16 strictly correlated electrons in a dome-shaped dot

In the continuous plane, 16 electrons have a density ρ ∝ √(1 − r²/4) for r < 2. Pairs at distance d repel with w = 1/d. V is the least mean repulsion of any plan, a joint distribution of the 16 positions with density ρ.

Bounds on V are rounded outwards (lower ones down, upper ones up), and percentages come from the printed numbers unless stated otherwise.

A first bound uses only ∫r²ρ = 16·1.6 = 25.6. As Σ_{i<j} d² = 16Σ|r_i|² − |Σr_i|², the mean d² of the 120 pairs is at most (2/15)·25.6 ≈ 3.41, and since w is falling and convex in d², V is at least 120 times w at that d²: V ≥ 64.9.

Upper bounds. The mean number N(r) within r is 1, 2, … at r = 0.410, 0.584, 0.719, 0.836, 0.940, 1.04, 1.13, 1.22, 1.30, 1.39, 1.47, 1.55, 1.64, 1.73, 1.84. Cut ρ into 1600 thin annuli of equal weight, deal them into 100 equally likely configurations, optimize each one's angles and rotate it at random. Placing electrons at N(r) = t, 1 + t, 2 + t, … for 0 < t < 1 gives V ≤ 84.670, the zigzag t, 2 − t, 2 + t, 4 − t, 4 + t, … gives 84.576, and annealing the deal gives 84.469 (10 s).

Lower bounds. Suppose w ≥ g = u(r) + u(r′) + Σ_{l≤L} K_l(r, r′) cos lθ at all radii and mutual angles θ, where each kernel K_l is positive semidefinite. Summed over all pairs and self-pairs, its term is a sum of squared multipole moments, which average at least those of ρ (zero for l > 0). So V ≥ 15∫ρu + ½∬ρρK₀ − ½Σ∫ρK_l(r, r). A semidefinite program finds g in 20 radial splines, and interval arithmetic checks it everywhere, lowering it slightly where needed. Gaps to the best plan are relative to its repulsion:
L | unknowns | V ≥ | gap | time | g at r = r′ = 1.2
0 | 210 | 55.771 | 34% | 5 s | 0.417
1 | 420 | 72.262 | 14% | 6 s | 0.588 + 0.258 cos θ
2 | 630 | 78.903 | 6.6% | 6 s | 0.689 + 0.405 cos θ + 0.133 cos 2θ
3 | 840 | 81.949 | 3.0% | 8 s | 0.759 + 0.515 cos θ + 0.222 cos 2θ + 0.079 cos 3θ
4 | 1050 | 83.375 | 1.3% | 9 s | 0.808 + 0.590 cos θ + 0.283 cos 2θ + 0.129 cos 3θ + 0.045 cos 4θ
6 | 1470 | 84.310 | 0.19% | 9 s | 0.867 + 0.688 cos θ + 0.365 cos 2θ + 0.196 cos 3θ + 0.099 cos 4θ + 0.044 cos 5θ + 0.014 cos 6θ
8 | 1890 | 84.409 | 0.071% | 14 s | 0.886 + 0.720 cos θ + 0.392 cos 2θ + 0.219 cos 3θ + 0.118 cos 4θ + 0.060 cos 5θ + 0.027 cos 6θ + 0.010 cos 7θ + 0.002 cos 8θ
12 | 2730 | 84.412 | 0.067% | 35 s | 0.885 + 0.718 cos θ + 0.390 cos 2θ + 0.218 cos 3θ + 0.117 cos 4θ + 0.059 cos 5θ + 0.026 cos 6θ + 0.009 cos 7θ + 0.002 cos 8θ
Terms of g under 0.0005 in size are left out.

So 84.412 ≤ V ≤ 84.469. What follows is uncertified. In the best plan, multipole fluctuations account for 4% of the unrounded gap (l = 0), 4% (l = 1), 2% (l = 2), 4% (l = 3), 2% (l = 4), 4% (l = 5) and 3% (l = 6). The rest is any other l, w − g on the plan's pairs, and discretization.

The bound's derivative approximates the Kantorovich potential v = δV/δρ; a trap −v would balance the repulsion. The last three columns are averages over the best plan, for an electron at r and for the count within r:
r | N(r) | ρ | v − v(1.9) | r² × outward force | distance to nearest neighbour | count's variance
0.18 | 0.19 | 1.9 | 6.38 | 0.03 | 0.75 | 0.2
0.32 | 0.61 | 1.9 | 6.23 | 0.14 | 0.76 | 0.2
0.62 | 2.25 | 1.8 | 5.64 | 1.04 | 0.77 | 0.5
0.82 | 3.86 | 1.7 | 5.04 | 2.23 | 0.74 | 0.6
0.99 | 5.50 | 1.7 | 4.42 | 3.92 | 0.79 | 0.2
1.1 | 6.68 | 1.6 | 3.95 | 5.51 | 0.80 | 0.4
1.3 | 8.98 | 1.5 | 2.97 | 8.77 | 0.81 | 0.4
1.4 | 10.17 | 1.4 | 2.44 | 10.35 | 0.81 | 0.9
1.6 | 12.54 | 1.1 | 1.41 | 12.88 | 0.88 | 0.3
1.7 | 13.66 | 1.0 | 0.913 | 13.90 | 0.87 | 0.5
1.9 | 15.51 | 0.60 | 0 | 15.14 | 0.96 | 0.2

How closely the rounded series for g follow w at r = r′ = 1.2 (rounded and not yet lowered, they can slightly exceed it):
θ | w | L = 1 | L = 2 | L = 4 | L = 12
15° | 3.192 | 0.837 | 1.195 | 1.737 | 2.141
30° | 1.610 | 0.811 | 1.106 | 1.438 | 1.557
45° | 1.089 | 0.770 | 0.975 | 1.089 | 1.088
60° | 0.833 | 0.717 | 0.825 | 0.810 | 0.832
75° | 0.684 | 0.655 | 0.679 | 0.647 | 0.685
90° | 0.589 | 0.588 | 0.556 | 0.570 | 0.588
105° | 0.525 | 0.521 | 0.469 | 0.524 | 0.525
120° | 0.481 | 0.459 | 0.420 | 0.478 | 0.482
150° | 0.431 | 0.365 | 0.405 | 0.416 | 0.432
180° | 0.417 | 0.330 | 0.417 | 0.417 | 0.416

Each program's dual is a relaxed pair distribution. In any plan 16 + 2⟨Σ_{i<j} cos lθ⟩ is a mean square, but these distributions need to keep it nonnegative only for l ≤ L:
l | L = 1 | L = 2 | L = 4 | L = 12 | plan
1 | 0.3 | 0.1 | 0.3 | 0.2 | 0.3
2 | −218 | 1.2 | 0.5 | 1.0 | 1.2
3 | 61 | −208 | 1.1 | 0.8 | 0.7
4 | 236 | 70 | 7 | 1.3 | 2.1
5 | −53 | 39 | −160 | 13 | 12
6 | −183 | 209 | 85 | 7 | 6